Magnetization steps of spins 1/2 on a 20-site fragment of the simple cubic lattice

All 20 sites have spin s = 1/2. H = Σ J Sᵢ·Sⱼ over 32 bonds:
J = 1 on 1–2, 1–5, 2–8, 3–5, 3–11, 4–5, 4–7, 4–12, 5–6, 5–8, 5–13, 6–9, 6–14, 7–8, 7–15, 8–9, 8–10, 8–16, 9–17, 10–18, 11–13, 12–13, 12–15, 13–14, 13–16, 13–19, 14–17, 15–16, 16–17, 16–18, 16–20, 19–20
Bound the lowest energy E(S) of each total spin. With M the total Sᶻ, which M are provably the ground state's in H − hM?

Bounds on E(S) are rounded outwards (lower ones down, upper ones up), and the largest ε is rounded up. Gaps, steps and percentages come from the printed numbers.

The polarized state has E(10) = 32×0.25 = 8. A magnon Σ uᵢS⁻ᵢ lowers this by ε if εuᵢ = Σⱼ J sⱼ(uᵢ − uⱼ). Here Σⱼ J sⱼ is 1 on {1,2,3,10,11,18,19,20}, 1.5 on {4,6,7,9,12,14,15,17} and 3 on {5,8,13,16}, which leads to ε(ε − 1/2)³(ε − 3/2)⁵(ε − 5/2)²(ε³ − 5ε² + (23/4)ε − 3/2)²(ε³ − 8ε² + (75/4)ε − 13) = 0. The largest ε is the top root of ε³ − 8ε² + (75/4)ε − 13, just under 4.4298. Magnons are bosons whose hard cores and SᶻSᶻ repulsion (J > 0) only raise the energy, so E(10 − k) ≥ 8 − 4.4298k, and ε is the saturation field.

For S = 8, split H − 3.75M into solvable pieces and their symmetry images, whose minima add up to a lower bound. S(A) sums the spins on the sites A, and a ⊗ b → c gives the sizes of two spins and of their sum. M′ is a piece's own M:
  S₁·S₂ − M′ is least at 1/2 ⊗ 1/2 → 0: −0.75 − 1×0 = −0.75; likewise S₃·S₁₁, S₁₀·S₁₈ and S₁₉·S₂₀
  0.5 S₅·S(4,6) − 0.75M′ is least at 1/2 ⊗ 1 → 1/2: 0.5×(−1) − 0.75×(1/2) = −0.875; likewise S₈·S(7,9), S₁₃·S(12,14) and S₁₆·S(15,17)
  0.5 S₅·S(1,3,4) − M′ is least at 1/2 ⊗ 3/2 → 1: 0.5×(−1.25) − 1×1 = −1.625 [8 images]
  S(4,15)·S(7,12) − 2M′ is least at 1 ⊗ 1 → 1: −1 − 2×1 = −3; likewise S(6,17)·S(9,14)
  S(5,16)·S(8,13) − M′ is least at 1 ⊗ 1 → 0: −2 − 1×0 = −2
Bonds in several pieces get their full J: 2×0.5 = 1 on 1–5, 4–5 (and bonds equivalent by symmetry). The pieces' fields total 3×1 = 3 on 1, 2, 3, 10, 11, 18, 19, 20; 2 + 1 + 0.75 = 3.75 on 4, 6, 7, 9, 12, 14, 15, 17; 3×1 + 0.75 = 3.75 on 5, 8, 13, 16. The field missing on single spins costs at most 8×0.75×(1/2) = 3. The sum is −4×0.75 − 4×0.875 − 8×1.625 − 2×3 − 2 − 3 = −30.5, so at M = S, E(S) ≥ −30.5 + 3.75S.

A moment bound minimizes ⟨H⟩ requiring only ⟨O†O⟩ ≥ 0 for spin polynomials O of a given degree, and that S² acts as S(S+1) in the moments used. From degree 2 it also uses two facts about a sector's lowest state: ⟨[H, Sᵢ·Sⱼ×Sₖ]⟩ = 0, and ⟨[O, [H, O]]⟩ ≥ 0 for O = Σ c Sᵢ·Sⱼ. At S = 8 the sizes are 24 (<0.1 s) and 1136 (6 s) moments. Certified bounds on E(S), with the pieces retuned for each S:
S | multiplets | magnons ≥ | pieces ≥ | degree 1 ≥ | degree 2 ≥ | trial ≤
9 | 19 | 3.570 | 3.500 | −12.815 | 3.570 | 3.571
8 | 170 | −0.860 | −0.500 | −15.183 | −0.132 | −0.080
7 | 950 | −5.290 | −4.250 | −17.222 | −2.991 | −2.820
6 | 3705 | −9.720 | −7.000 | −18.964 | −5.303 | −5.076
5 | 10,659 | −14.149 | −9.250 | −20.429 | −7.121 | −6.871
4 | 23,256 | −18.579 | −10.572 | −21.633 | −8.577 | −8.306
3 | 38,760 | −23.009 | −11.667 | −22.586 | −9.774 | −9.499
2 | 48,450 | −27.439 | −12.667 | −23.296 | −10.733 | −10.489
1 | 41,990 | −31.869 | −13.000 | −23.766 | −11.420 | −11.250
0 | 16,796 | −36.298 | −13.000 | −24.001 | −11.767 | −11.686

Relative to the spectrum's width, about 8 + 11.686 = 19.686, the worst gaps to the trial energies are 125% for magnons (at S = 0), 12% for pieces (at S = 5), 83% for degree 1 (at S = 9) and 1.4% for degree 2 (at S = 3).

M = S is lowest wherever its trial energy − hS is below the lower bound − hS′ of every other spin S′. That proves these steps below saturation:
  M = 0 between h = 0 and −11.42 + 11.686 = 0.266
  M = 6 between h = −5.076 + 7.121 = 2.045 and −2.991 + 5.076 = 2.085
  M = 7 between h = −2.82 + 5.303 = 2.483 and −0.132 + 2.82 = 2.688
  M = 8 between h = −0.08 + 2.991 = 2.911 and 3.57 + 0.08 = 3.65
  M = 9 between h = 3.571 + 0.132 = 3.703 and 8 − 3.571 = 4.429
The widest of these, at 4/5 of the full M, spans 17% of the saturation field. The table leaves M = 1, 2, 3, 4 and 5 undecided. The graph is bipartite, so Lieb–Mattis gives S = 0 at h = 0 without any numerics.